Bounds on CHeH⁷⁺ (line with spacings R and 2R, R = 0.8 bohr) carried over from other molecules

Two electrons move in the continuum around fixed nuclei: C, H and He lie on a line in that order, with spacings R and 2R, where R = 0.8. In atomic units Ĥ = h₁ + h₂ + 1/r₁₂, with h = −∇²/2 − 6/r_C − 1/r_H − 2/r_He. Energies omit the nuclear repulsion, 6/0.8 + 2/1.6 + 12/2.4 = 13.75. The point group is C∞v, of whose rotations about the z axis only multiples of 45° are used to sort the states. How well do certified results for other charges and sizes bound the energy E of its lowest singlet and triplet, with no new integral?

Bounds are rounded outwards (lower ones down, upper ones up), with L/κ and its weighted sum rounded down and the cost of missing charge up. Percentages come from the printed numbers.

Let another molecule have the certified lower bound L, and fit on some of these centres when enlarged κ times. Scaling gives κT − ΣZ/r + 1/r₁₂ ≥ L/κ with its charges Z, where T is the kinetic energy. From a library of solved molecules of comparable charge and size, a linear program picks some, with weights w that use no more repulsion than Ĥ has (Σw ≤ 1), and leave a share t = 1 − Σwκ ≥ 0 of T. If charges totalling z are missing once w is rounded down, they and tT are bounded like a hydrogenic atom, which costs z²/t for singlets and 5z²/(8t) for triplets. Then E is at least Σ wL/κ less that cost. Each row names a molecule, its charges and the centres that it is put on, and κ is the first two centres' distance here over that in the molecule (rounded up if irrational).

singlets of diatomics | L | κ | Z at C | Z at H | Z at He | L/κ | w
NeBe¹²⁺ (10, 4) on C, H | −110.082 | 0.8/0.5 = 1.6 | 10 | 4 | 0 | −68.802 | 0.092
BLi⁶⁺ (5, 3) on C, H | −28.180 | 0.8/1 = 0.8 | 5 | 3 | 0 | −35.225 | 0.032
BLi⁶⁺ (5, 3) on C, He | −24.434 | 2.4/2.5 = 0.96 | 5 | 0 | 3 | −25.453 | 0.606
NH⁶⁺ (7, 1) on C, He | −45.582 | 2.4/2.5 = 0.96 | 7 | 0 | 1 | −47.482 | 0.179
NC¹¹⁺ (7, 6) on C, H | −56.939 | 0.8/1 = 0.8 | 7 | 6 | 0 | −71.174 | 0.088
weighted sum |  | 0.9968 | 5.979 | 0.992 | 1.997 | −37.6441 | 0.997

With z = 0.021 + 0.008 + 0.003 and t = 0.0032, E ≥ −37.6441 − 0.3200 = −37.9641.

singlets of up to three centres | L | κ | Z at C | Z at H | Z at He | L/κ | w
BHeH⁶⁺ (5, 1, 2) on C, H, He | −25.381 | 0.8/1 = 0.8 | 5 | 1 | 2 | −31.727 | 0.926
BLi⁶⁺ (5, 3) on C, He | −24.434 | 2.4/2.5 = 0.96 | 5 | 0 | 3 | −25.453 | 0.048
FLi¹⁰⁺ (9, 3) on C, H | −87.674 | 0.8/0.5 = 1.6 | 9 | 3 | 0 | −54.797 | 0.024
weighted sum |  | 0.82528 | 5.086 | 0.998 | 1.996 | −31.9161 | 0.998

With z = 0.914 + 0.002 + 0.004 and t = 0.17472, E ≥ −31.9161 − 4.8444 = −36.7605. From above, the library's best singlet trial function for this shape, that of BeH₂⁴⁺ (4, 1, 1) on C, H, He, with κ = 0.64, has T ≤ 13.616, 1/r₁₂ ≤ 2.185 and Σ1/r ≥ 7.359 at C, 1.631 at H and 0.536 at He, so E ≤ 13.616/0.64² + (2.185 − 6·7.359 − 1.631 − 2·0.536)/0.64 ≤ −36.557.

triplets of diatomics | L | κ | Z at C | Z at H | Z at He | L/κ | w
NeBe¹²⁺ (10, 4) on C, H | −82.506 | 0.8/0.5 = 1.6 | 10 | 4 | 0 | −51.567 | 0.101
BHe⁵⁺ (5, 2) on C, H | −19.284 | 0.8/1.25 = 0.64 | 5 | 2 | 0 | −30.132 | 0.188
BLi⁶⁺ (5, 3) on C, He | −19.815 | 2.4/2.5 = 0.96 | 5 | 0 | 3 | −20.641 | 0.666
OB¹¹⁺ (8, 5) on C, H | −56.676 | 0.8/1 = 0.8 | 8 | 5 | 0 | −70.845 | 0.043
weighted sum |  | 0.95568 | 5.624 | 0.995 | 1.998 | −27.6664 | 0.998

With z = 0.376 + 0.005 + 0.002 and t = 0.04432, E ≥ −27.6664 − 2.0687 = −29.7351.

triplets of up to three centres | L | κ | Z at C | Z at H | Z at He | L/κ | w
BHeH⁶⁺ (5, 1, 2) on C, H, He | −18.690 | 0.8/1 = 0.8 | 5 | 1 | 2 | −23.363 | 0.952
BHe₂⁷⁺ (5, 2, 2) on C, H, He | −22.946 | 0.8/0.8 = 1 | 5 | 2 | 2 | −22.946 | 0.023
NeHe¹⁰⁺ (10, 2) on C, He | −64.282 | 2.4/1.25 = 1.92 | 10 | 0 | 2 | −33.481 | 0.023
weighted sum |  | 0.82876 | 5.105 | 0.998 | 1.996 | −23.5394 | 0.998

With z = 0.895 + 0.002 + 0.004 and t = 0.17124, E ≥ −23.5394 − 2.9630 = −26.5024. From above, the library's best triplet trial function for this shape, that of BHeH⁶⁺ (5, 1, 2) on C, H, He, with κ = 0.8, has T ≤ 15.108, 1/r₁₂ ≤ 0.934 and Σ1/r ≥ 6.062 at C, 2.676 at H and 0.869 at He, so E ≤ 15.108/0.8² + (0.934 − 6·6.062 − 2.676 − 2·0.869)/0.8 ≤ −26.208.

Solving this system directly shows the losses. In brackets is each bound's distance from the direct upper bound, relative to the ionization energy (the ion's ground energy, from a separate trial function, less this level's upper bound: −20.090 + 36.590 = 16.500 for ¹Σ⁺, −20.090 + 26.275 = 6.185 for ³Σ⁺):

spin | direct enclosure | direct, without electron repulsion | carried lower bounds | carried upper bound
singlet | [−36.5902006, −36.5901856] | −40.186 (22%) | −37.9641 (8.3%), −36.7605 (1.0%) | −36.557 (0.20%)
triplet | [−26.276137, −26.275435] | −27.514 (20%) | −29.7351 (56%), −26.5024 (3.7%) | −26.208 (1.1%)

The carried bounds alone put the triplet at least 10.0546 above the singlet.